Local-energy lower bounds in the ³Pᵉ sector of charges −1, −1, +3/2 with masses 1, 1, 1

Particles 1, 2 and 3 have charges −1, −1, +3/2 and masses 1, 1, 1, and move in continuous space. The first two are identical, with spin ½. With ħ = 1,
H = p₁²/2 + p₂²/2 + p₃²/2 − 1.5/r₁ − 1.5/r₂ + 1/r₁₂,
where r₁ and r₂ are measured from particle 3 and p₃ = −p₁ − p₂.
The ³Pᵉ sector has L = 1, even parity and antisymmetry in the positions of 1 and 2. It has no s orbitals, so its continuum starts at E∞ = −0.140625, the 2p energy of the pair (1, 3), whose reduced mass is 0.5. Bound the bottom E₁ of its spectrum from below without knowing any higher level, with gaps relative to the binding energy B = E∞ − E₁.

Bounds and the final range are rounded outwards (lower ends down, upper ends up). Gaps come from the printed numbers.

Barta's inequality. Every function of the sector with L_z = 1 is A times a function of r₁, r₂, r₁₂, with wⱼ = xⱼ + iyⱼ and A = w₁z₂ − z₁w₂. Take φ = N exp(−S) with N = A, which needn't be normalizable. Writing ψ = φf gives ⟨H⟩ = ∫ |φ|² Σᵢ|∇ᵢf|²/(2mᵢ) + ⟨Hφ/φ⟩, so E₁ is at least the infimum of the local energy Hφ/φ = V + Σᵢ(ΔᵢS − |∇ᵢS|² + 2∇ᵢS·∇ᵢN/N)/(2mᵢ), as the kinetic energy annihilates N. The poles of the potential V cancel if S's slope in each distance is exactly that pair's reduced mass times its attraction, divided by 1 plus the order of N's zero where that pair meets, here 0.5 × 1.5/2 and −0.5 × 1/2. That gives S₀ = 0.375r₁ + 0.375r₂ − 0.25r₁₂ and, with θᵢ the angle at particle i,
Hφ/φ = −0.34375 + 0.09375 cos θ₁ + 0.09375 cos θ₂ − 0.140625 cos θ₃.
This is least on a straight line, since a stationary triangle would need all three cosines' coefficients to share a strict sign. With particle 1, 2 or 3 in the middle it is −0.484375, −0.484375 or −0.015625, so E₁ ≥ −0.484375. Dropping the repulsion and p₃² gives −0.5625, which is worse. From above, 154 Hylleraas terms give E₁ ≤ −0.177413, which sets the scale B ≈ 0.03679.

Cubic corrections. Take S = S₀ + P/(ℓ² + r₁² + r₂²) with ℓ = 10, where the cubic P leaves those slopes unchanged wherever two particles meet. Hφ/φ is concave in P, so the best P solves a convex problem. Its terms were dropped one at a time, always the one least missed on a sample of triangles. The table admits them in the reverse order, and gives the best bound so far:
term added | E₁ ≥ | gap/B
r₁₂² | −0.484375 | 8.3
(r₁ + r₂)(r₁r₂ − r₁₂²) | −0.38 | 5.5
(r₁³ + r₂³) | −0.321 | 3.9
r₁₂³ | −0.319 | 3.8
[r₁r₂(r₁ + r₂ − r₁₂) + r₁₂(r₁² + r₂²)/2] | −0.2566 | 2.2
(r₁² + r₂²) | −0.236 | 1.6
With all the terms, ℓ = 2 gives −0.2689, ℓ = 5 gives −0.2497, ℓ = 30 gives −0.307 and ℓ = 60 gives −0.378.

Certificates. Clearing denominators turns Hφ/φ − E into a polynomial of degree 11, and its Bernstein coefficients are checked to be nonnegative on boxes of size and shape that cover all triangles, however large. With P's coefficients rounded, which can cost a little,
P = 2.6r₁₂² − 0.1(r₁ + r₂)(r₁r₂ − r₁₂²) proves E₁ ≥ −0.381;
P = 2.4r₁₂² − 0.33(r₁³ + r₂³) − 0.22r₁₂³ − 0.32(r₁ + r₂)(r₁r₂ − r₁₂²) + 0.41[r₁r₂(r₁ + r₂ − r₁₂) + r₁₂(r₁² + r₂²)/2] proves E₁ ≥ −0.2581;
P = 1.5(r₁² + r₂²) + 1.8r₁₂² − 0.31(r₁³ + r₂³) − 0.17r₁₂³ − 0.27(r₁ + r₂)(r₁r₂ − r₁₂²) + 0.31[r₁r₂(r₁ + r₂ − r₁₂) + r₁₂(r₁² + r₂²)/2] proves E₁ ≥ −0.2389. On a few triangles, the local energy of S₀ compares as follows with that for the last P, whose three parts use the unrounded slopes:
r₁, r₂, r₁₂ | Hφ/φ for S₀ | S's three slopes | V | terms linear in S | quadratic term | Hφ/φ
3, 6, 3 | −0.484 | 0.386, 0.296, −0.0970 | −0.417 | 0.577 | −0.369 | −0.209
3, 6, 6 | −0.273 | 0.393, 0.316, −0.0169 | −0.5833 | 0.6890 | −0.2793 | −0.1736
6, 30, 30 | −0.257 | 0.409, 0.0252, 0.0603 | −0.2667 | 0.2769 | −0.1765 | −0.1663
9, 12, 15 | −0.213 | 0.279, 0.160, 0.0908 | −0.2250 | 0.1488 | −0.1385 | −0.2147
12, 15, 3 | −0.484 | 0.297, 0.182, −0.141 | 0.108 | −0.027 | −0.211 | −0.130
18, 24, 30 | −0.213 | 0.251, 0.0951, 0.0850 | −0.113 | 0.054 | −0.098 | −0.157

What holds the cubic bound down at ℓ = 10. The dual optimum (uncertified) is a distribution over the triangles where Hφ/φ is least, here with r₁ ≤ r₂. Each row merges nearby triangles and shows the heaviest:
weight | r₁, r₂, r₁₂
61% | 8.0, 8.0, 12.4
16% | 3.67, 3.67, ≈ 0 (flat)
9% | infinitely large, as 1.00 : 1.00 : ≈ 0 (flat)
8% | infinitely large, as ≈ 0 : 1.00 : 1.00 (flat)
6% | ≈ 0, 7.57, 7.57 (flat)
< 1% | all others

Higher degrees. Take S = S₀ + P/(ℓ² + r₁² + r₂²)ⁿ, with P of degree 2n + 1 and ℓ from a coarse scan:
n | coefficients | ℓ | E₁ ≥ | gap/B | seconds
1 | 6 | 10 | −0.236 | 1.6 | 0.3
2 | 23 | 10 | −0.18489 | 0.20 | 2
3 | 55 | 10 | −0.17839 | 0.027 | 8
4 | 106 | 10 | −0.177548 | 0.0037 | 50
So −0.177548 ≤ E₁ ≤ −0.177413. The binding energy lies between 0.036788 and 0.036923.